Proving the ground-state spin of a seven-site cluster with 13 bonds as the repulsion varies

The seven sites have one orbital each, and the 13 bonds are 1–2–…–7, 1–7, 2–6, 3–5, 3–7, 4–6, 4–7 and 5–7. The Hamiltonian is H = −t Σ hᵢⱼ + U Σ nᵢ↑nᵢ↓ + V Σ (nᵢ − 1)(nⱼ − 1), where hᵢⱼ = Σσ (c†ᵢσ cⱼσ + h.c.) hops along a bond. Here t = 1 and V = 3 on the bonds, so energies are in units of t.

E(S) is the finite model's lowest energy with five electrons and total spin S. Which spin is lowest at each point of 6 ≤ U ≤ 24?

Lower bounds are rounded down, intervals where the spin is proved are rounded inwards, and those that contain a crossing outwards. Percentages come from the printed intervals.

The one-electron levels are −3.943, −1, 0 (twice), 1, 1.391 and 2.552, so five free electrons leave an open shell, with one in the two orbitals at 0. Values on a grid prove nothing in between, but each E is a minimum of functions linear in U, and so is concave. It therefore lies above the chord through any two lower bounds, between their points, and below the straight line ⟨H(U)⟩ of any one trial state, whose slope is that state's number of doubly occupied sites. The lower bounds below come from verified Cholesky factorizations (the numbers of multiplets are 490 for S = 1/2 and 224 for S = 3/2; 1 s in all), and the lines from the lowest state at each point, rounded upwards.

U | E(1/2) ≥ | line above E(1/2) | E(3/2) ≥ | line above E(3/2) | other spins ≥
6 | −8.2422 | −15.7491 + 1.2512U | −6.8690 | −10.8599 + 0.6652U | −2.8238
9 | −5.7662 | −10.0259 + 0.4734U | −5.7878 | −8.0967 + 0.2566U | −2.8238
10 | −5.5229 | −7.4835 + 0.1961U | −5.5551 | −7.6612 + 0.2107U | −2.8238
12 | −5.1916 | −6.8669 + 0.1397U | −5.2043 | −6.947 + 0.1453U | −2.8238
13 | −5.0623 | −6.6177 + 0.1197U | −5.0709 | −6.6617 + 0.1224U | −2.8238
14 | −4.9510 | −6.3997 + 0.1035U | −4.9580 | −6.4161 + 0.1042U | −2.8238
16 | −4.7697 | −6.0389 + 0.0794U | −4.7781 | −6.0199 + 0.0777U | −2.8238
18 | −4.6288 | −5.7541 + 0.0626U | −4.6418 | −5.7181 + 0.0599U | −2.8238
20 | −4.5165 | −5.525 + 0.0505U | −4.5353 | −5.4827 + 0.0474U | −2.8238
24 | −4.3492 | −5.1811 + 0.0347U | −4.3802 | −5.1417 + 0.0318U | −2.8238

The lines above E(3/2) from U = 20 and 24 meet at U ≈ 21.859, at a height of −4.4466. The nearest rival chord, under E(1/2), is at −4.4387 there and clears both ends too, so S = 3/2 on that whole interval. Between U = 10 and 12, the chord under E(1/2) minus the line −7.6612 + 0.2107U above E(3/2) goes from 0.0313 to −0.0588, which gives S = 3/2 from 10 up to 10.69. The points were chosen one at a time, each near the middle of a long stretch that was still open. Using every interval's chords and the lines from its two ends, they decide this much:

point added | proved | share of the range left open
6 and 24 | S = 1/2 on (6, 7.23); S = 3/2 on (23.85, 24) | 92%
16 | S = 1/2 on (6, 7.31); S = 3/2 on (15.98, 16.27) and (22.59, 24) | 83%
12 | S = 1/2 on (6, 7.4); S = 3/2 on (11.97, 12.29), (15.75, 16.27) and (22.59, 24) | 80%
20 | S = 1/2 on (6, 7.4); S = 3/2 on (11.97, 12.29), (15.75, 16.48) and (18.86, 24) | 58%
10 | S = 1/2 on (6, 7.48); S = 3/2 on (9.94, 10.69), (11.43, 12.29), (15.75, 16.48) and (18.86, 24) | 50%
14 | S = 1/2 on (6, 7.48); S = 3/2 on (9.94, 10.69), (11.43, 12.47), (13.61, 14.46), (15.46, 16.48) and (18.86, 24) | 43%
9 | S = 1/2 on (6, 8.8); S = 3/2 on (8.97, 10.69), (11.43, 12.47), (13.61, 14.46), (15.46, 16.48) and (18.86, 24) | 30%
18 | S = 1/2 on (6, 8.8); S = 3/2 on (8.97, 10.69), (11.43, 12.47), (13.61, 14.46) and (15.46, 24) | 17%
13 | S = 1/2 on (6, 8.8); S = 3/2 on (8.97, 10.69), (11.43, 14.46) and (15.46, 24) | 11%

The doublet and the quartet cross somewhere in 8.80 ≤ U ≤ 8.97. At U = 9 their lines' slopes are 0.4734 and 0.2566, so raising U favours the quartet.